Bounds on He₄⁶⁺ (regular tetrahedron, R = 2 bohr) carried over from other molecules

Two electrons move in the continuum around fixed nuclei: He(1), He(2), He(3) and He(4) form a regular tetrahedron of edge R, where R = 2. In atomic units Ĥ = h₁ + h₂ + 1/r₁₂, with h = −∇²/2 − 2/r_He(1) − 2/r_He(2) − 2/r_He(3) − 2/r_He(4). Energies omit the nuclear repulsion, 6·4/2 = 12. The point group is Td, with He(1) at (0.71, 0.71, 0.71), He(2) at (−0.71, −0.71, 0.71), He(3) at (0.71, −0.71, −0.71) and He(4) at (−0.71, 0.71, −0.71). How well do certified results for other charges and sizes bound the energy E of its lowest singlet and triplet, with no new integral?

Bounds are rounded outwards (lower ones down, upper ones up), with L/κ and its weighted sum rounded down. Percentages come from the printed numbers.

Let another molecule have the certified lower bound L, and fit on some of these centres when enlarged κ times. Scaling gives κT − ΣZ/r + 1/r₁₂ ≥ L/κ with its charges Z, where T is the kinetic energy. Averaging over equivalent placings shares those charges out. From a library of solved molecules of comparable charge and size, a linear program picks some, with weights w that use no more repulsion than Ĥ has (Σw ≤ 1), and leave a share t = 1 − Σwκ ≥ 0 of T. If charges totalling z are still missing, they and tT are bounded like a hydrogenic atom, which costs z²/t for singlets and 5z²/(8t) for triplets. Then E is at least Σ wL/κ less that cost. Each row names a molecule, its charges and the centres that it is put on, and κ is the first two centres' distance here over that in the molecule (rounded up if irrational).

singlets of diatomics | L | κ | Z at He(1) | L/κ | w
Li₂⁴⁺ (3, 3) on He(1), He(2) | −10.670 | 2/3 = 2/3 | 1.5 | −16.005 | 0.5
C₂¹⁰⁺ (6, 6) on He(1), He(2) | −44.857 | 2/1.25 = 1.6 | 3 | −28.036 | 5/12
weighted sum |  | 1 | 2 | −19.6842 | 11/12

No charge is missing, so E ≥ −19.6842.

singlets of up to three centres | L | κ | Z at He(1) | L/κ | w
Be₂⁶⁺ (4, 4) on He(1), He(2) | −18.805 | 2/2.5 = 0.8 | 2 | −23.507 | 0.25
Be₃¹⁰⁺ (4, 4, 4) on He(1), He(2), He(3) | −29.317 | 2/1.25 = 1.6 | 3 | −18.324 | 0.5
weighted sum |  | 1 | 2 | −15.0388 | 0.75

No charge is missing, so E ≥ −15.0388.

singlets of up to four centres | L | κ | Z at He(1) | L/κ | w
Be₃¹⁰⁺ (4, 4, 4) on He(1), He(2), He(3) | −29.317 | 2/1.25 = 1.6 | 3 | −18.324 | 7/45
He₃H⁵⁺ (2, 2, 2, 1) on He(1), He(2), He(3), He(4) | −7.929 | 2/2.5 = 0.8 | 1.75 | −9.912 | 0.8
Li₄¹⁰⁺ (3, 3, 3, 3) on He(1), He(2), He(3), He(4) | −35.151 | 2/0.8 = 2.5 | 3 | −14.061 | 2/45
weighted sum |  | 1 | 2 | −11.4050 | 1

No charge is missing, so E ≥ −11.4050. From above, the library's best singlet trial function for this shape, that of Li₄¹⁰⁺ (3, 3, 3, 3) on He(1), He(2), He(3), He(4), with κ = 2.5, has T ≤ 9.652, 1/r₁₂ ≤ 1.726 and Σ1/r ≥ 3.877 at He(1)/He(2)/He(3)/He(4), so E ≤ 9.652/2.5² + (1.726 − 8·3.877)/2.5 ≤ −10.171.

triplets of diatomics | L | κ | Z at He(1) | L/κ | w
Li₂⁴⁺ (3, 3) on He(1), He(2) | −10.670 | 2/3 = 2/3 | 1.5 | −16.005 | 0.5
C₂¹⁰⁺ (6, 6) on He(1), He(2) | −44.837 | 2/1.25 = 1.6 | 3 | −28.024 | 5/12
weighted sum |  | 1 | 2 | −19.6792 | 11/12

No charge is missing, so E ≥ −19.6792.

triplets of up to three centres | L | κ | Z at He(1) | L/κ | w
Be₂⁶⁺ (4, 4) on He(1), He(2) | −18.805 | 2/2.5 = 0.8 | 2 | −23.507 | 0.25
Be₃¹⁰⁺ (4, 4, 4) on He(1), He(2), He(3) | −28.469 | 2/1.25 = 1.6 | 3 | −17.794 | 0.5
weighted sum |  | 1 | 2 | −14.7738 | 0.75

No charge is missing, so E ≥ −14.7738.

triplets of up to four centres | L | κ | Z at He(1) | L/κ | w
Be₃¹⁰⁺ (4, 4, 4) on He(1), He(2), He(3) | −28.469 | 2/1.25 = 1.6 | 3 | −17.794 | 7/45
He₃H⁵⁺ (2, 2, 2, 1) on He(1), He(2), He(3), He(4) | −7.737 | 2/2.5 = 0.8 | 1.75 | −9.672 | 0.8
Li₄¹⁰⁺ (3, 3, 3, 3) on He(1), He(2), He(3), He(4) | −30.619 | 2/0.8 = 2.5 | 3 | −12.248 | 2/45
weighted sum |  | 1 | 2 | −11.0500 | 1

No charge is missing, so E ≥ −11.0500. From above, the library's best triplet trial function for this shape, that of Li₂H₂⁶⁺ (3, 3, 1, 1) on He(1), He(2), He(3), He(4), with κ = 1.6, has T ≤ 9.739, 1/r₁₂ ≤ 0.819 and Σ1/r ≥ 3.891 at He(1)/He(2) and 1.670 at He(3)/He(4), so E ≤ 9.739/1.6² + (0.819 − 4·3.891 − 4·1.670)/1.6 ≤ −9.586.

Solving this system directly shows the losses. In brackets is each bound's distance from the direct upper bound, relative to the ionization energy (the ion's ground energy, from a separate trial function, less this level's upper bound: −5.611 + 10.480 = 4.869 for ¹A₁, −5.611 + 9.860 = 4.249 for ³T₂):

spin | direct enclosure | direct, without electron repulsion | carried lower bounds | carried upper bound
singlet | [−10.4804007, −10.4803295] | −11.224 (15%) | −19.6842 (189%), −15.0388 (94%), −11.4050 (19%) | −10.171 (6.4%)
triplet | [−9.8607352, −9.8606984] | −10.413 (13%) | −19.6792 (231%), −14.7738 (116%), −11.0500 (28%) | −9.586 (6.5%)